Bose–Hubbard model on the face-centred cubic lattice at filling 1

Each site of the infinite face-centred cubic lattice holds any number of bosons, n = b†b. A site has 12 neighbours.
H = −Σ_⟨ij⟩ K_ij + Σ u_i, with K_ij = b_i†b_j + h.c. and u = 5n(n − 1).
Bound e, the lowest energy per site at mean density ⟨n⟩ = 1.

Bounds are rounded outwards (lower ones down, upper ones up), and the tail's coefficients down. Gaps come from the printed numbers.

Anderson's bound writes H as a sum of overlapping cluster Hamiltonians h, each at least its lowest level. A chemical potential handles the density: replacing u by v = u + 3n shifts e by 3. Each h conserves N = Σ n, so small N can be diagonalized (levels at or near the minimum are rounded down, to certified floors). For the tail of large N, h is bounded by a sum of one-site floors, since ±K_ij ≤ n_i + n_j.
A bond has h = −K₁₂ + (1/12)(v₁ + v₂). On |1, 1⟩, |2, 0⟩ (symmetrized) it is [1/2, −2; −2, 4/3]. For N = 0…4 the lowest levels are 0, −0.75, −1.1263, −1.105, −0.682. For whole n the floor is (5/12)n² − (7/6)n ≥ n − 2.75 on each end, so h ≥ N − 5.5, which is at least −0.5 from N = 5 on. So e ≥ −3 + 6 × (−1.1263) ≥ −9.758.

For the star of bonds around a site, let h be 0.53u + 1.9n at the centre, plus the mean of 0.47u + 2.46n − 6K over its 12 neighbours. For N = 0…15 the lowest levels are 0, −0.876, −1.522, −2.043, −2.477, −2.841, −3.146, −3.398, −3.603, −3.762, −3.88, −3.957, −3.9939, −3.992, −3.953, −3.876, and none is below −3.763 from there to N = 30. For whole n the floor is 2.65n² − 6.75n ≥ 0.49n − 4.59 on the centre and (47/240)n² − 0.49084n ≥ 0.49n − 1.18002 on each of 12 tips, so h ≥ 0.49N − 18.751, which is at least −3.561 from N = 31 on. The stars add up to H with u replaced by u + 4.36n, so e ≥ −4.36 − 3.9939 ≥ −8.354.

Trial states bound e from above. The best Gutzwiller product of one-site states that was found has probabilities P(0), P(1), … ≈ 0.275, 0.487, 0.204, 0.032, 0.002, <0.001, … with |⟨b⟩| = 0.97. From its unrounded amplitudes, on-site energy 3.1462 and hopping −11.2778 give e ≤ −8.131. Products of clusters of 2 sites, holding 1/12 of the bonds, give −8.134. Those of 3 sites, holding 1/6 of the bonds, give −8.138. Those of 4 sites, holding 1/4 of the bonds, give −8.142.

In the table, a cluster's bonds first have equal weights within a class, each with its share of its ends. Then each u, n and bond gets its own weight. The chemical potential is optimized for every entry. Sectors up to the listed N are certified one by one, on symmetric states, which hold the lowest level by Perron–Frobenius. A 4-clique is four mutually bonded sites, and also counts as two triangles on one bond. Gaps from the reweighted bounds to −8.142 are relative to T = 11.3, the size of the hopping energy in the cluster product.
clusters | sites | N ≤ | states in the largest sector | e ≥ (equal) | e ≥ (reweighted) | gap | seconds
bonds | 2 | 24 | 13 | −9.758 | −9.758 | 14% | 0.05
triangles | 3 | 8 | 10 | −9.160 | −9.160 | 9.0% | 0.03
4-cliques | 4 | 10 | 23 | −8.884 | −8.884 | 6.6% | 0.03
two triangles on one bond | 4, 4, 4 | 10 | 91 | −8.891 | −8.884 | 6.6% | 0.3
stars | 13 | 31 | 29326 | −8.355 | −8.353 | 1.9% | 13

For the stars, leaving the weights of n or of u unoptimized gives −8.353 or −8.355. With all weights free, also making equivalent sites agree on every P(n) up to n = 4 adds nothing visible. At the reweighted optimum (−8.353) the 13-site cluster has N = 13, and P(n) ≈ 0.266, 0.499, 0.205, 0.028, 0.002, <0.001, … on a site of degree 12, against 0.275, 0.487, 0.204, 0.032, 0.002, <0.001, … in the cluster product. Thus −8.353 ≤ e ≤ −8.142.

With the hopping scaled by s, using reweighted 4-cliques:
s | e ≥ | Gutzwiller e ≤ | its largest |⟨b⟩|
1/4 | −0.925 | −0.467 | 0.76
1/2 | −3.299 | −2.709 | 0.92
3/4 | −6.036 | −5.352 | 0.95
5/4 | −11.783 | −10.978 | 0.98
3/2 | −14.711 | −13.864 | 0.98
2 | −20.614 | −19.704 | 0.99
As e is concave in s, the true hopping energy at s = 1 is at least (−20.614 + 8.142)/1 = −12.472 and at most (−8.142 + 3.299)/0.5 = −9.686.